Hydrogen near a hard hyperbolic hollow

Let r₁ and r₂ be the distances from z = −5 and z = 5 on the axis. An electron is kept to r₁ − r₂ > 2.5, with ψ = 0 on the boundary and H = −½∇² − 1/r₂, in atomic units. Enclose E, the lowest level with L_z = 1, in the 3D continuum.

Bounds are rounded outwards (lower ones down, upper ones up), as are the least and greatest ratios before they are added. Gaps come from the printed numbers.

Removing the wall gives E ≥ −1/8.

With ξ, η = (r₁ ± r₂)/10 and ψ = (x + iy) f(ξ)g(η), 2r₁r₂(H − ε)ψ/ψ = α(ξ) + β(η), where
  αf = (1 − ξ²)f″ − 4ξf′ − (50εξ² + 10ξ)f,
  βg = (η² − 1)g″ + 4ηg′ + (50εη² − 10η)g.
For positive f and g that vanish at the wall, min α + min β ≥ 0 proves E ≥ ε, and max α + max β ≤ 0 proves E ≤ ε, since (H − ε)ψ/ψ then has one sign (Barta). Write ε = −p²/50. Put t = (ξ − 1)/(ξ + 1) in f and η = 1 − 0.75t in g, with derivatives in t from now on. The form f = e^(−pξ)(ξ + 1)^σ u(t), with σ = 5/p − 2, keeps α bounded. When a quotient's numerator and denominator are expanded in t^j(1 − t)^(n − j), it is a weighted mean of the ratios of their coefficients.

At p = 2.31:
  53361αu = −(53361t − 106722t² + 53361t³)u″ − (106722 − 582221.64t − 17556t²)u′ + (226629.2721 − 10222t)u,
  u = 53 + t,
  α = (11904629.4213 + 267084.9121t + 7334t²)/[53361(53 + t)],
  with ratios 11904629.4213/2828133 ≈ 4.2094, 24076343.7547/5709627 ≈ 4.2168, 12179048.3334/2881494 ≈ 4.2266.
  24βg = −(64t − 24t²)g″ − (128 − 96t)g′ − (368.0664 − 372.0996t + 72.03735t²)g, and a finite β needs g″(1) = −(4/5)g′(1),
  g = (1 − t)(34 − 37t + 25t² − 9t³ + 2t⁴) = 34 − 71t + 62t² − 34t³ + 11t⁴ − 2t⁵,
  β = (−3426.2576 + 4733.8432t − 5962.6151t² + 5968.46955t³ − 3965.96295t⁴ + 1392.53535t⁵ − 144.0747t⁶)/[24(34 − 37t + 25t² − 9t³ + 2t⁴)],
  with ratios −3426.2576/816 ≈ −4.1988, −15823.7024/4008 ≈ −3.9480, −33687.2631/8400 ≈ −4.0104, −39068.71085/9624 ≈ −4.0595, −25891.6769/6360 ≈ −4.0710, −9372.7719/2304 ≈ −4.0680, −1404.06225/360 ≈ −3.9002.
Since 4.209 − 4.199 > 0, E ≥ −0.10673.

At p = 2.27:
  51529αu = −(51529t − 103058t² + 51529t³)u″ − (103058 − 550057.32t − 20884t²)u′ + (197233.1041 − 12558t)u,
  u = 1,
  α = (197233.1041 − 12558t)/51529,
  with ratios 197233.1041/51529 ≈ 3.828, 184675.1041/51529 ≈ 3.584.
  24βg = −(64t − 24t²)g″ − (128 − 96t)g′ − (363.6696 − 365.5044t + 69.56415t²)g,
  g = (1 − t)(57 − 63t + 44t² − 17t³ + 4t⁴) = 57 − 120t + 107t² − 61t³ + 21t⁴ − 4t⁵,
  β = (−5369.1672 + 6496.9356t − 7713.39615t² + 8695.11825t³ − 6889.0758t⁴ + 2644.60815t⁵ − 278.2566t⁶)/[24(57 − 63t + 44t² − 17t³ + 4t⁴)],
  with ratios −5369.1672/1368 ≈ −3.925, −25718.0676/6696 ≈ −3.841, −55766.22615/14016 ≈ −3.979, −64572.45435/16056 ≈ −4.022, −42652.24995/10608 ≈ −4.021, −15632.0985/3840 ≈ −4.071, −2413.23375/600 ≈ −4.022.
Since 3.83 − 3.84 < 0, E ≤ −0.10305.

Polynomials fitted to flatten α and β do better, and are checked exactly. Numerical solutions guide the fits and each ε. The ranges are taken at ε ≈ E, and gaps are relative to the free level's binding 1/8.
degree | range of α | range of β | lower | upper | relative gap | seconds
2 | 1.7e-5 | 11 | −0.21 | −0.04 | 1.4 | 0.1
3 | 4.9e-7 | 1.7 | −0.124 | −0.099 | 0.20 | 0.1
4 | 2.2e-8 | 0.57 | −0.1093 | −0.1018 | 0.060 | 0.2
6 | 1.2e-10 | 0.0077 | −0.104930 | −0.104839 | 7.3e-4 | 0.1
8 | 1.2e-12 | 1.3e-4 | −0.1048860 | −0.1048844 | 1.3e-5 | 0.1
11 | 2.4e-15 | 3.5e-7 | −0.1048851815 | −0.1048851773 | 3.4e-8 | 0.2
α and β approach the separation constants 3.998 and −3.998 (uncertified).

Scaling the wall and both foci together:
nucleus's z | lower | upper
3.5 | −0.08536 | −0.08535
4.5 | −0.09949 | −0.09948
5 | −0.10489 | −0.10488
7 | −0.11767 | −0.11766